Is there a complete gap above band 4 of a rectangular lattice with plane group p2gg?

An atom in the infinite continuum has H = −∇² + V with

V = 12 sin x sin 2y − 8 cos 3x cos y.

The coordinates are the phases bᵢ·r of the cell's reciprocal basis, so ∇² = ∂x² + 2∂y², with energies in units of ħ²b₁²/2m. Reciprocal vectors G = (h, j) have integer entries, and |G|² = h² + 2j². Bound Δ = min E₅(k) − max E₄(k), over the whole Brillouin zone of the primitive cell.

Bounds are rounded outwards (lower ones down, upper ones up), and squared distances are rounded up. Percentages and bounds on Δ come from the printed numbers, unless marked “before rounding” or “by slope”.

Term by term V ≥ −(12×1 + 8×1) = −20, and subdividing the cell proves V ≥ v = −16.7.

Symmetry and time reversal leave 1/4 of the zone, a quadrilateral with corners Γ = (0, 0), X = (1/2, 0), Y = (0, 1/2) and S = (1/2, 1/2), where |k|² ≤ 3/4. Plane waves up to a cutoff give upper bounds. On the rest H(k) ≥ d(G) = (|G| − |k|max)² − 16.7. If every d exceeds −1.2, subtracting Σ V|G⟩⟨G|V/(d + 1.2) over them (Schur) gives a lower matrix, whose levels below −1.2 are lower bounds at every k. Where a coarse search puts the edges, the two matrices give:

G² up to | waves | least d | E₄ at Γ | E₅ at Γ
4 | 11 | (√6 − 0.866)² − 16.7 ≈ −14.2 | ≤ 0.63, no lower bound | ≤ 1.01, no lower bound
11 | 27 | (√12 − 0.866)² − 16.7 ≈ −9.9 | ≤ −3.14, no lower bound | ≤ −0.42, no lower bound
22 | 51 | (√24 − 0.866)² − 16.7 ≈ −0.4 | [−8.86, −4.98] | [−8.46, −1.36]
44 | 101 | (√48 − 0.866)² − 16.7 ≈ 20.1 | [−5.49, −5.36] | [−1.486, −1.469]
81 | 183 | (√82 − 0.866)² − 16.7 ≈ 50.4 | [−5.41750, −5.41663] | [−1.47660, −1.47638]

With 183 waves, the symmetry points and corners show that Δ ≤ −1.47 + 5.42 = 3.95:

k | levels for V = 0 | lower bands, roughly | E₄ | E₅
Γ | 0, 1 (×2), 2 (×2) | −5.5, −5.5, −5.4 | [−5.42, −5.41] | [−1.48, −1.47]
X | 1/4 (×2), 9/4 (×6) | −5.5, −5.5, −5.4 | [−5.43, −5.42] | [−1.35, −1.34]
Y | 1/2 (×2), 3/2 (×4) | −5.5, −5.5, −5.4 | [−5.45, −5.44] | [−1.37, −1.36]
S | 3/4 (×4), 11/4 (×4) | −5.5, −5.5, −5.5 | [−5.46, −5.45] | [−1.36, −1.35]

In between, use that H(k) − |k|² is affine in k. Cut the domain into six cells and freeze the four lowest states of each centre. Their top Ritz value is at least E₄ and convex in k, so the corners prove E₄ ≤ −5.33:

corners | top Ritz value there
Γ, (0, 1/4), (1/4, 1/4) | −5.34, −5.40, −5.38
Γ, X, (1/4, 1/4) | −5.33, −5.34, −5.36
(0, 1/4), Y, (1/4, 1/4) | −5.40, −5.38, −5.38
(1/4, 1/4), Y, S | −5.36, −5.36, −5.37
(1/4, 1/4), X, (1/2, 1/4) | −5.38, −5.35, −5.41
(1/4, 1/4), (1/2, 1/4), S | −5.38, −5.41, −5.38

For E₅, cut the domain afresh, and in each cell add to the lower matrix a large multiple of the projector on the centre's four lowest states. That has rank four, so the least eigenvalue μ is still at most E₅. For any point c, μ − |k − c|² is concave in k, so its least value at the corners bounds the whole cell. With rounded entries this gives E₅ ≥ −1.52:

corners | μ there | c | squared distance to c | least difference
Γ, (0, 1/4), (1/4, 1/4) | −1.48, −1.45, −1.43 | (0.08, 0.09) | 0.03, 0.06, 0.09 | −1.52
Γ, (1/4, 0), (1/4, 1/4) | −1.49, −1.44, −1.42 | (0.08, 0.08) | 0.02, 0.05, 0.09 | −1.51
(0, 1/4), Y, (1/4, 1/4) | −1.45, −1.37, −1.43 | (0.08, 0.3) | 0.02, 0.09, 0.04 | −1.47
(1/4, 0), X, (1/4, 1/4) | −1.44, −1.35, −1.43 | (0.25, 0.12) | 0.03, 0.10, 0.04 | −1.47
(1/4, 1/4), Y, S | −1.42, −1.39, −1.37 | (0.23, 0.4) | 0.05, 0.08, 0.10 | −1.47
(1/4, 1/4), X, S | −1.43, −1.35, −1.36 | (0.48, 0.26) | 0.06, 0.14, 0.12 | −1.49

Conversely, E₄ ≥ −5.4175 at Γ and E₅ ≤ −1.47638 there too, so Δ ≤ 3.94112. The slack is the distance to that, as a share of its size. Now bisect the worst cell repeatedly, each half keeping its parent's bound if that is better. Here the corner values and distances aren't rounded. For comparison, the last column uses only that √(E + 16.7) has slope at most 1 in k, with at least as many cells.

cells | max E₄ ≤ | min E₅ ≥ | Δ ≥ | slack | time | Δ ≥, by slope
2 + 2 | −5.14 | −1.64 | 3.50 | 11% | 42 ms | −3.26
6 + 6 | −5.33 | −1.51 | 3.82 | 3.1% | 0.2 s | −0.04
24 + 24 | −5.398 | −1.477 | 3.921 | 0.51% | 0.7 s | 1.94
100 + 24 | −5.4153 | −1.4767 | 3.9386 | 0.064% | 1.3 s | 2.96
400 + 24 | −5.4166 | −1.4767 | 3.9399 | 0.031% | 3.8 s | 3.47

So 3.9399 ≤ Δ ≤ 3.94112, and the gap is complete. Before rounding, the cutoff's uncertainty in the two levels behind the upper bound makes up 92% of this interval. Discarding the cells whose bounds rule them out puts the minimum within 0.055 of Γ, up to symmetry.

The same proof at other depths gives:

V scaled by | max E₄ | min E₅ | Δ
0.25 | [1.08, 1.10] | [1.10, 1.11] | [0.00, 0.03]
0.5 | [−0.72, −0.70] | [0.30, 0.31] | [1.00, 1.03]
0.75 | [−2.94, −2.92] | [−0.51, −0.50] | [2.41, 2.44]
1 | [−5.4175, −5.4166] | [−1.4767, −1.47638] | [3.9399, 3.94112]